Quantum free energy of a triple well at T = 1

With ħ and Boltzmann's constant 1, H = p²/2 + V on the whole line, and V = (1/4)x⁶ − (3/2)x⁴ + (45/16)x². Bound F = −T ln Z, where Z = tr e^(−H/T).

Bounds are rounded outwards (lower ones down, upper ones up), and the gaps between them come from the printed numbers, unless stated otherwise.

Take a Gaussian state centred at 0 with variances 1/2 in x and 5/4 in p. By Wick, ⟨x⁶⟩ = 15/8, ⟨x⁴⟩ = 3/4 and ⟨x²⟩ = 1/2, so ⟨H⟩ = 5/8 + 15/32 − 9/8 + 45/32 = 11/8. The variances' product is (n + ½)² = 5/8, and that Bose occupation n gives the entropy S = (n + 1)ln(n + 1) − n ln n ≈ 0.6883. Any state has ⟨H⟩ − TS ≥ F (Gibbs–Bogoliubov), so F ≤ 0.6867.

Oscillator states |n⟩ of frequency 3/2 have ⟨H⟩ = (5/27)n³ − (13/18)n² + (431/216)n + 137/144, whose lowest values are 0.951, 2.410, 3.535, 5.438, 9.229. By Peierls's inequality their Boltzmann factors sum to at most Z, so all those with n ≤ 39 together give F ≤ 0.6741.

From below, V = (9/16)x² + P with P = ((1/4)x²)(x² − 3)² ≥ 0. Dropping P lowers every level, and leaves a harmonic well with floor 0 and ω² = 9/8. The floor plus T ln(2 sinh(ω/2T)), about 0.1053, gives F ≥ 0.1053.

Golden–Thompson, tr e^(A+B) ≤ tr e^A e^B, puts F above its classical value: Z ≤ √(T/2π) ∫e^(−V/T). The first factor is 0.39894, and interval arithmetic puts the integral at most 1.5095, so F ≥ 0.5071. Keeping ω²x²/2 with the kinetic energy, for ω = 4/3, Mehler's kernel gives Z ≤ √(ω/(2π sinh(ω/T))) ∫exp((κx² − V)/T) with κ = ω²/2 − Tω tanh(ω/2T) ≈ 0.1118. The first factor is 0.34674, and with κ unrounded the integral is at most 1.63734, so F ≥ 0.5661.

Jensen's inequality for paths about their centroid (Feynman–Hibbs) smears V with variance 1/(12T) = 1/12 into (1/4)x⁶ − (19/16)x⁴ + (137/64)x² + 473/2304. The same formula then bounds Z from below, with an integral of at least 1.3199, so F ≤ 0.6414. Binding paths to their centroid with frequency ω = 3/2 (Feynman–Kleinert) cuts the variance to v = (T/ω²)(u coth u − 1) ≈ 0.08037, where u = ω/2T, and adds T ln(sinh u/u) − ω²v/2 ≈ 0.00164. The potential is then about 0.25x⁶ − 1.199x⁴ + 2.162x² + 0.2006. Unrounded, it gives an integral of at least 1.32337, so F ≤ 0.6388.

Another split, picked for its gap in a larger basis, is V = (45/16)x² − 8 + P with P = ((1/4)x² + 1/2)(x² − 4)². Now keep P, and let Π project on the harmonic well's lowest states. The levels of ΠHΠ bound F from above. Replacing P by the smaller PΠ(ΠPΠ)⁻¹ΠP (Bazley–Fox) bounds it from below, and changes only finitely many harmonic levels, so the rest sum exactly. Gaps are relative to the estimated mean energy above V's minimum, Δ ≈ 1.42.
states | F ≥ | F ≤ | gap/Δ | time
2 | −2.263 | 0.866 | 220% | <0.01 s
4 | 0.388 | 0.729 | 24% | <0.01 s
6 | 0.619 | 0.647 | 2.0% | <0.01 s
8 | 0.623 | 0.639 | 1.1% | <0.01 s
12 | 0.6289 | 0.6306 | 0.12% | <0.01 s
16 | 0.62944 | 0.62965 | 0.015% | 0.01 s
24 | 0.6294875 | 0.6294912 | 0.00026% | <0.01 s
32 | 0.6294888 | 0.6294891 | 2.1×10⁻⁵% | <0.01 s
With 12 states the first levels lie in [0.9403, 0.9406], [2.315, 2.318], [3.34, 3.36], [4.87, 4.90], [6.85, 6.91]. With the first split, 12 states would leave an unrounded gap of 0.86% of Δ. That split's harmonic bound beats the first row's lower bound.

These are the bounds on F over a range of temperatures, with each simple method's parameters chosen anew.
T | harmonic: F ≥ | classical: F ≥ | Mehler: F ≥ | 32 states | Gaussian: F ≤ | Peierls: F ≤ | Hibbs: F ≤ | Kleinert: F ≤
4 | −5.298 | −3.687 | −3.659 | [−3.600, −3.599] | −2.980 | −3.292 | −3.596 | −3.596
2 | −1.246 | −0.562 | −0.522 | [−0.462, −0.461] | −0.235 | −0.331 | −0.454 | −0.455
1 | 0.105 | 0.507 | 0.566 | [0.629, 0.630] | 0.687 | 0.675 | 0.642 | 0.639
1/2 | 0.466 | 0.697 | 0.820 | [0.905, 0.906] | 0.923 | 0.923 | 0.927 | 0.916
1/4 | 0.526 | 0.550 | 0.791 | [0.939, 0.940] | 0.952 | 0.951 | 1.013 | 0.950